A one-dimensional cluster A₂BC with contact forces

The real line holds two bosons A of mass 2, one particle B of mass 4 and one particle C of mass 1. H = Σpᵢ²/2mᵢ + Σgᵢⱼδ(xᵢ − xⱼ) over six pairs (ħ = 1), where g(AA) = 1, g(AB) = −2, g(AC) = −1 and g(BC) = 0. Is A₂BC stable, and where is the bottom E of its spectrum?

Decimal bounds, including those on the margin of stability, are rounded outwards (lower ones down, upper ones up). Percentages come from the printed bounds.

A pair of reduced mass μ has the cusp exp(−κ|x|), with κ = −μg: κ(AA) = −1 × 1 = −1, κ(AB) = 2 × 4/3 = 8/3, κ(AC) = 1 × 2/3 = 2/3 and κ(BC) = 0 × 4/5 = 0. So AB is bound at −½ × 8/3 × 2 = −8/3 and AC is bound at −½ × 2/3 × 1 = −1/3.

Hall–Post: the internal kinetic energy is the sum of the pairs' relative ones with weights (mᵢ + mⱼ)/9, and each weight divides that pair's energy. Dropping the AA repulsion leaves E ≥ −2 × (8/3)/(2/3) − 2 × (1/3)/(1/3) = −10.

Barta: E is at least the least Hψ/ψ of any positive ψ. The product ψ of the six cusps cancels every δ, and decays in each gap at the rate a = Σκ of the pairs spanning it. With vᵢ = −∂ᵢ ln ψ/mᵢ, the six orderings up to reflection have
ordering | a | v | Hψ/ψ = −Σ½mv² | probability
AABC | 7/3, 20/3, 4/3 | −7/6, −13/6, 4/3, 4/3 | −49/36 − 169/36 − 32/9 − 8/9 = −21/2 | 98/755
AACB | 7/3, 20/3, 16/3 | −7/6, −13/6, 4/3, 4/3 | −49/36 − 169/36 − 8/9 − 32/9 = −21/2 | 49/1510
ABAC | 7/3, 7/3, 4/3 | −7/6, 0, 1/2, 4/3 | −49/36 − 1/4 − 8/9 = −5/2 | 56/151
ABCA | 7/3, 7/3, 7/3 | −7/6, 0, 0, 7/6 | −49/36 − 49/36 = −49/18 | 32/151
ACAB | 7/3, 7/3, 16/3 | −7/6, 0, −3/2, 4/3 | −49/36 − 9/4 − 32/9 = −43/6 | 14/151
BAAC | 16/3, 7/3, 4/3 | −4/3, 3/2, 1/2, 4/3 | −32/9 − 9/4 − 1/4 − 8/9 = −125/18 | 49/302
The least value, in AABC and AACB, proves E ≥ −21/2 = −10.5000. The probabilities go as 1/Πa, and averaging gives E ≤ −4529/906 ≤ −4.9988.

The v need not be a gradient. Squaring ∂ᵢ + mᵢvᵢ proves E ≥ −max Σ½mv² whenever the separation speeds of two neighbours, before and after their exchange, add up to at least −2g: −2 for AA, 4 for AB, 2 for AC and 0 for BC. The optimum rounds to this, with v reversed and negated in mirror images.
ordering | v | Σ½mv²
AABC | −0.69, −1.69, 0.94, 1 | 5.5994
AACB | −0.69, −1.69, 1, 0.94 | 5.5994
ABAC | −1.66, −0.18, 1.19, 1.65 | 5.59775
ABCA | −1.74, 0.06, 0.06, 1.6 | 5.5966
ACAB | −1.28, −0.3, −0.99, 1.21 | 5.5917
BAAC | −1.18, 1.34, 0.34, 1.36 | 5.6208
In ABAC, for instance, AB has 1.48 + 2.52 = 4 with BAAC, BA has 1.37 + 2.63 = 4 with AABC and AC has 0.46 + 1.54 = 2 with ABCA. Hence E ≥ −5.6208.

For an upper bound, let the rate in a gap depend freely on the two groups that it separates: a = 2.8 for A–ABC, 5.1 for B–A₂C, 1.4 for C–A₂B, 6 for A₂–BC and 3 for AB–AC.
ordering | probability | v | Σ½mv² | contacts Σga
AABC | 0.1689 | −1.4, −1.6, 1.15, 1.4 | 8.145 | 2.8 − 12 = −9.2
AACB | 0.0464 | −1.4, −1.6, 0.9, 1.275 | 8.176 | 2.8 − 6 = −3.2
ABAC | 0.3377 | −1.4, −0.05, 0.8, 1.4 | 3.585 | −5.6 − 6 − 1.4 = −13
ABCA | 0.1689 | −1.4, −0.05, 0.2, 1.4 | 3.945 | −5.6 − 2.8 = −8.4
ACAB | 0.0927 | −1.4, −0.2, −1.05, 1.275 | 6.334 | −2.8 − 3 − 10.2 = −16
BAAC | 0.1854 | −1.275, 1.05, 0.8, 1.4 | 5.974 | −10.2 + 3 − 1.4 = −8.6
The unrounded entries give E ≤ −5.2629, and sums of 3, 8 and 24 such functions, with identical particles told apart and then symmetrized, give −5.3487, −5.3665 and −5.3806 (1.5 s).

Against E ≤ −5.3806, relative gaps are 86% for Hall–Post, 95% for Barta and 4.1% for the unrounded v, whose bound is −5.6019 (20 ms). Dropping the AA repulsion lowers that to −6.743. Uncertified, the optimum's multipliers (and the trial state) give probability 0.273 (0.320) to ABAC, 0.231 (0.190) to AABC and 0.192 (0.176) to BAAC, the trial state's three likeliest orderings, while ⟨δ⟩ is 0.79 (1.04) for AA, 2.50 (2.44) for AB, 1.00 (1.01) for AC and 0.92 (0.96) for BC.

The same bound on the fragments gives thresholds of at least −4.5000 for C + A₂B, at least −3.0799 for A + ABC, −3 for AB + AC, at least −0.6724 for B + A₂C and 0 for A₂ + BC. So A₂BC is stable, by at least 0.8806, or about 16% of |E|.